The order of the low levels of BeH₂⁴⁺ (line, R = 0.8 bohr)

Two electrons move in the continuum around fixed nuclei: Be, H(1) and H(2) lie on a line in that order, with spacing R, where R = 0.8. In atomic units Ĥ = h₁ + h₂ + 1/r₁₂, with h = −∇²/2 − 4/r_Be − 1/r_H(1) − 1/r_H(2). Energies omit the nuclear repulsion, 1/0.8 + 4/0.8 + 4/1.6 = 8.75. The point group is C∞v, of whose rotations about the z axis only multiples of 45° are used to sort the states. Levels are numbered 1¹Σ⁺, 2¹Σ⁺, … in each sector. How much of their order can be proved?

Bounds are rounded outwards (lower ones down, upper ones up). Gaps come from the printed numbers.

The states of h below −0.87 are counted by the eigenvalues above 1 of its Birman–Schwinger kernel. Expanding that in 1950 Sturmians, with a bound on the rest, shows that eigenvalue number 31 is at most 0.958, so there are only 30: 10×σ + 6×π + 3×δ + φ. Gaussian orbitals |i⟩ approximate those, and 6×σ + 3×π + δ more allow for correlation. Bounds on their residuals prove h ≥ Σ eᵢ|i⟩⟨i| − 0.87(1 − P), where P projects on all 44. These are the main ones used below, with their radius about the centre of charge, their mean inverse distance from each kind of centre (which shows where they sit) and their e:

orbital | √⟨r²⟩ | ⟨1/r_Be⟩ | ⟨1/r_H(1)⟩ | ⟨1/r_H(2)⟩ | e
1σ | 0.567 | 3.98 | 1.31 | 0.64 | −9.909
2σ | 0.976 | 1.19 | 1.82 | 1.27 | −4.608
1π | 1.19 | 1.12 | 0.95 | 0.63 | −3.450
3σ | 1.56 | 1.08 | 0.71 | 0.48 | −3.083
4σ | 1.7 | 0.82 | 0.90 | 1.21 | −2.457
2π | 1.9 | 0.64 | 0.67 | 0.66 | −2.008
5σ | 2.2 | 0.59 | 0.71 | 0.57 | −1.982
1δ | 2.1 | 0.57 | 0.56 | 0.47 | −1.799
3π | 2.7 | 0.54 | 0.50 | 0.39 | −1.675
6σ | 3.1 | 0.52 | 0.40 | 0.31 | −1.527

Without repulsion a configuration has its bare energy, the sum of its e. A state with an electron outside P is only known to lie above −9.909 − 0.87 = −10.779, a ceiling on every bound from these orbitals. Bazley's projection restores part of the repulsion: by Cauchy–Schwarz, 1/r₁₂ is at least the operator that is (Q r₁₂ Q)⁻¹ on a set Q of configurations and 0 elsewhere, so that replacement lowers every level. Here Q holds all 1936 products, and the true Ĥ in the same space gives upper bounds (49 s). Each gap is relative to the level's distance below the one-electron ion at −9.905.

level | leading configuration (uncertified) | its bare energy | lower | upper | gap
1¹Σ⁺ | (1σ)² 98% | −9.909 − 9.909 = −19.818 | −17.632 | −17.469 | 2.2%
1³Σ⁺ | 1σ 2σ 98% | −9.909 − 4.608 = −14.517 | −13.602 | −13.588 | 0.38%
2¹Σ⁺ | 1σ 2σ 95% | −9.909 − 4.608 = −14.517 | −13.447 | −13.400 | 1.3%
1³Π | 1σ 1π 97% | −9.909 − 3.450 = −13.359 | −12.433 | −12.416 | 0.68%
1¹Π | 1σ 1π 94% | −9.909 − 3.450 = −13.359 | −12.344 | −12.310 | 1.4%
2³Σ⁺ | 1σ 3σ 96% | −9.909 − 3.083 = −12.992 | −12.179 | −12.166 | 0.57%
3¹Σ⁺ | 1σ 3σ 92% | −9.909 − 3.083 = −12.992 | −12.079 | −12.048 | 1.4%
3³Σ⁺ | 1σ 4σ 94% | −9.909 − 2.457 = −12.366 | −11.709 | −11.688 | 1.2%
4¹Σ⁺ | 1σ 4σ 90% | −9.909 − 2.457 = −12.366 | −11.634 | −11.589 | 2.7%
4³Σ⁺ | 1σ 5σ 94% | −9.909 − 1.982 = −11.891 | −11.367 | −11.351 | 1.1%
5¹Σ⁺ | 1σ 5σ 92% | −9.909 − 1.982 = −11.891 | −11.355 | −11.334 | 1.5%
2³Π | 1σ 2π 94% | −9.909 − 2.008 = −11.917 | −11.345 | −11.325 | 1.4%
2¹Π | 1σ 2π 91% | −9.909 − 2.008 = −11.917 | −11.331 | −11.306 | 1.8%
1³Δ | 1σ 1δ 94% | −9.909 − 1.799 = −11.708 | −11.187 | −11.170 | 1.3%
1¹Δ | 1σ 1δ 94% | −9.909 − 1.799 = −11.708 | −11.185 | −11.168 | 1.3%
3³Π | 1σ 3π 91% | −9.909 − 1.675 = −11.584 | −11.112 | −11.097 | 1.3%
3¹Π | 1σ 3π 86% | −9.909 − 1.675 = −11.584 | −11.091 | −11.069 | 1.9%
5³Σ⁺ | 1σ 6σ 90% | −9.909 − 1.527 = −11.436 | −11.011 | −10.998 | 1.2%

The same calculation puts every other level at −10.984 or above, so exactly 5·1 + 4·2 + 5·3 + 4·6 = 52 states lie lower, counting each level's spin and spatial degeneracy. The proved order is 1¹Σ⁺ < 1³Σ⁺ < 2¹Σ⁺ < 1³Π < 1¹Π < 2³Σ⁺ < 3¹Σ⁺ < 3³Σ⁺ < 4¹Σ⁺ < {4³Σ⁺, 5¹Σ⁺, 2³Π, 2¹Π} < {1³Δ, 1¹Δ} < 3³Π < 3¹Π < 5³Σ⁺, with chains of overlapping enclosures in braces. Within braces, 4³Σ⁺ lies below 2³Π and 2¹Π; 5¹Σ⁺ lies below 2¹Π. Repulsion puts 5¹Σ⁺ below 2¹Π, although 1σ 5σ starts 0.026 above 1σ 2π.

Separate Temple–Lehmann bounds with correlated Gaussians narrow 1¹Σ⁺ to [−17.47751887, −17.47751241], 1³Σ⁺ to [−13.589896, −13.589761], 2¹Σ⁺ to [−13.40559, −13.40511] and 1³Π to [−12.419144, −12.418771].

Where one configuration makes up at least half of both a triplet and a singlet of the same symmetry, the best of these enclosures test Hund's rule. The means are those of the pure configuration in each spin:

configuration | levels | ⟨r₁₂⟩ | ⟨1/r₁₂⟩ | singlet − triplet | lower level
1σ 2σ | 1³Σ⁺, 2¹Σ⁺ | 1.22, 1.13 | 0.965, 1.21 | [0.184171, 0.184786] | triplet
1σ 1π | 1³Π, 1¹Π | 1.20, 1.12 | 0.993, 1.17 | [0.074771, 0.109144] | triplet
1σ 3σ | 2³Σ⁺, 3¹Σ⁺ | 1.38, 1.34 | 0.865, 1.04 | [0.087, 0.131] | triplet
1σ 4σ | 3³Σ⁺, 4¹Σ⁺ | 1.80, 1.77 | 0.700, 0.809 | [0.054, 0.120] | triplet
1σ 5σ | 4³Σ⁺, 5¹Σ⁺ | 2.15, 2.14 | 0.563, 0.589 | [−0.004, 0.033] | undecided
1σ 2π | 2³Π, 2¹Π | 1.94, 1.93 | 0.621, 0.648 | [−0.006, 0.039] | undecided
1σ 1δ | 1³Δ, 1¹Δ | 2.03, 2.03 | 0.572, 0.578 | [−0.015, 0.019] | undecided
1σ 3π | 3³Π, 3¹Π | 2.47, 2.45 | 0.513, 0.553 | [0.006, 0.043] | triplet